Ising model on the triangular lattice: how to share the energy among clusters

The infinite triangular lattice consists of the integer points (x, y), with metric R² = x² + xy + y². Each site has a spin σ = ±1, and H = Σ J σᵢσⱼ, counting each pair once, with couplings labelled by symmetry class.

class | R² | example | pairs per site
1 | 1 | (0,0) to (1,0) | 3
2 | 3 | (0,0) to (1,1) | 3
3 | 4 | (0,0) to (2,0) | 3
4 | 7 | (0,0) to (2,1) | 6

Bound the ground-state energy per site, E₀, for (J₁, J₂, J₃, J₄) = (5, 1, 1, 1), (−5, 4, −4, 3) and (20, 14, 7, 2).

Lower bounds given as decimals are rounded down. Gaps come from the printed bounds.

With spatial averages C = ⟨σᵢσⱼ⟩, the energy per site is E = 3J₁C₁ + 3J₂C₂ + 3J₃C₃ + 6J₄C₄. If a cluster's energy ε averages to E over its symmetry images, then E₀ ≥ min ε. Equal shares divide each coefficient by the number of such terms in the cluster. Optimized shares, from a linear program, move weight between terms that are congruent under the lattice's symmetries. Consistent marginals also allow differences of congruent products that are not in H, which average to zero too. Every bound is checked exactly on all states. The clusters need not be nested, and a site's letter also stands for its value.

sites | cluster | terms in C₁, C₂, C₃, C₄ | states up to symmetry
6 | a (2,−1), b (0,0), c (1,0), d (1,1), e (2,1), f (0,2) | 5, 6, 2, 2 | 24
8 | a (1,−1), b (0,0), c (1,0), d (2,0), e (−1,1), f (0,1), g (1,1), k (0,2) | 13, 7, 6, 2 | 84
10 | a (1,−1), b (2,−1), c (0,0), d (1,0), e (2,0), f (0,1), g (1,1), k (2,1), l (0,2), m (1,2) | 19, 11, 8, 6 | 312
13 | a (2,−1), b (0,0), c (1,0), d (2,0), e (3,0), f (0,1), g (1,1), k (2,1), l (−1,2), m (0,2), o (1,2), p (2,2), r (0,3) | 24, 18, 15, 12 | 828

The 6-site cluster can be checked by hand. The table below lists its states up to symmetry and a flip of all spins, with their sums of the terms in C₁, C₂, C₃, C₄, and their energies.
For (5, 1, 1, 1), equal shares for (C₁, C₂, C₃, C₄) are (3, 1/2, 3/2, 3), which gives ε₁ ≥ −21.
For (−5, 4, −4, 3), equal shares are (−3, 2, −6, 9), which gives ε₂ ≥ −37. Adding −3(ab + ef) + (3/2)(ad + bd + ce + cf), which averages to 0, gives ε₂′ ≥ −31.
For (20, 14, 7, 2), equal shares are (12, 7, 21/2, 6), which gives ε₃ ≥ −51.

abcdef | sums of its terms | 2ε₁ | ε₂ | ε₂′ | 2ε₃
++++++ | 5, 6, 2, 2 | 54 | 3 | 3 | 270
+++++− | 3, 2, 0, 0 | 20 | −5 | −2 | 100
++++−− | 1, 2, −2, −2 | −10 | −5 | −11 | −14
+++−++ | −1, 2, 2, 2 | 14 | 13 | 7 | 70
+++−+− | 1, −2, 0, 0 | 4 | −7 | −10 | −4
+++−−− | 3, −2, −2, −2 | −2 | −19 | −31 | −22
++−++− | −3, 2, 0, 0 | −16 | 13 | 16 | −44
++−+−− | −5, 6, −2, −2 | −42 | 21 | 21 | −102
++−−++ | −3, −2, 2, 2 | −2 | 11 | −1 | −34
++−−+− | −1, −2, 0, 0 | −8 | −1 | −4 | −52
+−+++− | 1, −2, 2, −2 | −2 | −37 | −31 | 14
+−++−+ | 1, −2, −2, 2 | 10 | 23 | 29 | −22
+−+−+− | −1, −2, 2, −2 | −14 | −31 | −25 | −34
+−+−−+ | −1, −2, −2, 2 | −2 | 29 | 35 | −70

For (5, 1, 1, 1), take σ = −1 only where x − y ≡ 0, 1, 4 mod 6 (6-site cell). Its moments (C₁, C₂, C₃, C₄) are (−1/3, 5/9, −1/3, −1/3), so E₀ ≤ −19/3. The table gives a lowest state of each cluster under equal shares, and its lower bounds. Gaps, in brackets, are relative to the ordering energy (a uniformly random configuration’s energy minus this one’s), 19/3. An entry “same” repeats the bound to its left.

sites | lowest state | equal | optimized | marginals
6 | ++−+−− | −21 (232%) | same | same
8 | ++−+−+−− | −967/91 (68%) | −105/13 (28%) | −8 (26%)
10 | +−−+++−−−+ | −7.947 (25%) | −19/3 | same
13 | ++−−+−+−+−−++ | −123/10 (94%) | −19/3 | same

So E₀ = −19/3. On 8 sites equal shares pick ++−+−+−−, which, averaged over the cluster's symmetries, gives ⟨ae⟩ = −1 but ⟨ag⟩ = 0, although these are congruent. On 8 sites optimized shares still allow +++−+−+− (2/13), +++−+−−− (1/13), ++−+−+−− (2/13), ++−+−−+− (4/13), +−+−+−+− (3/13) and +−−++−−+ (1/13), which give ⟨bcfg⟩ = 9/13 but ⟨abcf⟩ = 1/13.

For (−5, 4, −4, 3), take σ = −1 only where y ≡ 0 mod 2 (2-site cell). Its moments are (−1/3, −1/3, 1, −1/3), so E₀ ≤ −17. Gaps, in brackets, are relative to the ordering energy, 17.

sites | lowest state | equal | optimized | marginals
6 | +−+++− | −37 (118%) | −31 (82%) | same
8 | +−+−+++− | −2883/91 (86%) | −96/5 (13%) | −75/4 (10%)
10 | +++++−−−−− | −22.378 (32%) | −17 | same
13 | ++++++++−−−−− | −187/10 (10%) | −17 | same

So E₀ = −17. On 6 sites equal shares pick +−+++−, which gives ⟨ad⟩ = 0 but ⟨ab⟩ = −1.

For (20, 14, 7, 2), take σ = −1 only where 2x − y ≡ 0, 1, 3 mod 6 (6-site cell). Its moments are (−1/9, −1/3, 1/9, 0), so E₀ ≤ −55/3. Gaps, in brackets, are relative to the ordering energy, 55/3.

sites | lowest state | equal | optimized | marginals
6 | ++−+−− | −51 (178%) | same | same
8 | +−+−+−+− | −417/13 (75%) | −285/13 (20%) | −1983/95 (14%)
10 | ++−+−−−−++ | −23.499 (28%) | −19 (3.6%) | −241/13 (1.1%)
13 | +−++−−−−++++− | −367/15 (33%) | −131/7 (2.1%) | −241/13 (1.1%)

So −241/13 ≤ E₀ ≤ −55/3. On 8 sites equal shares pick +−+−+−+−, which gives ⟨ac⟩ = 0 but ⟨ab⟩ = −1.

The linear programs for the two largest clusters took 0.2 s on 10 sites and 0.4 s on 13 sites.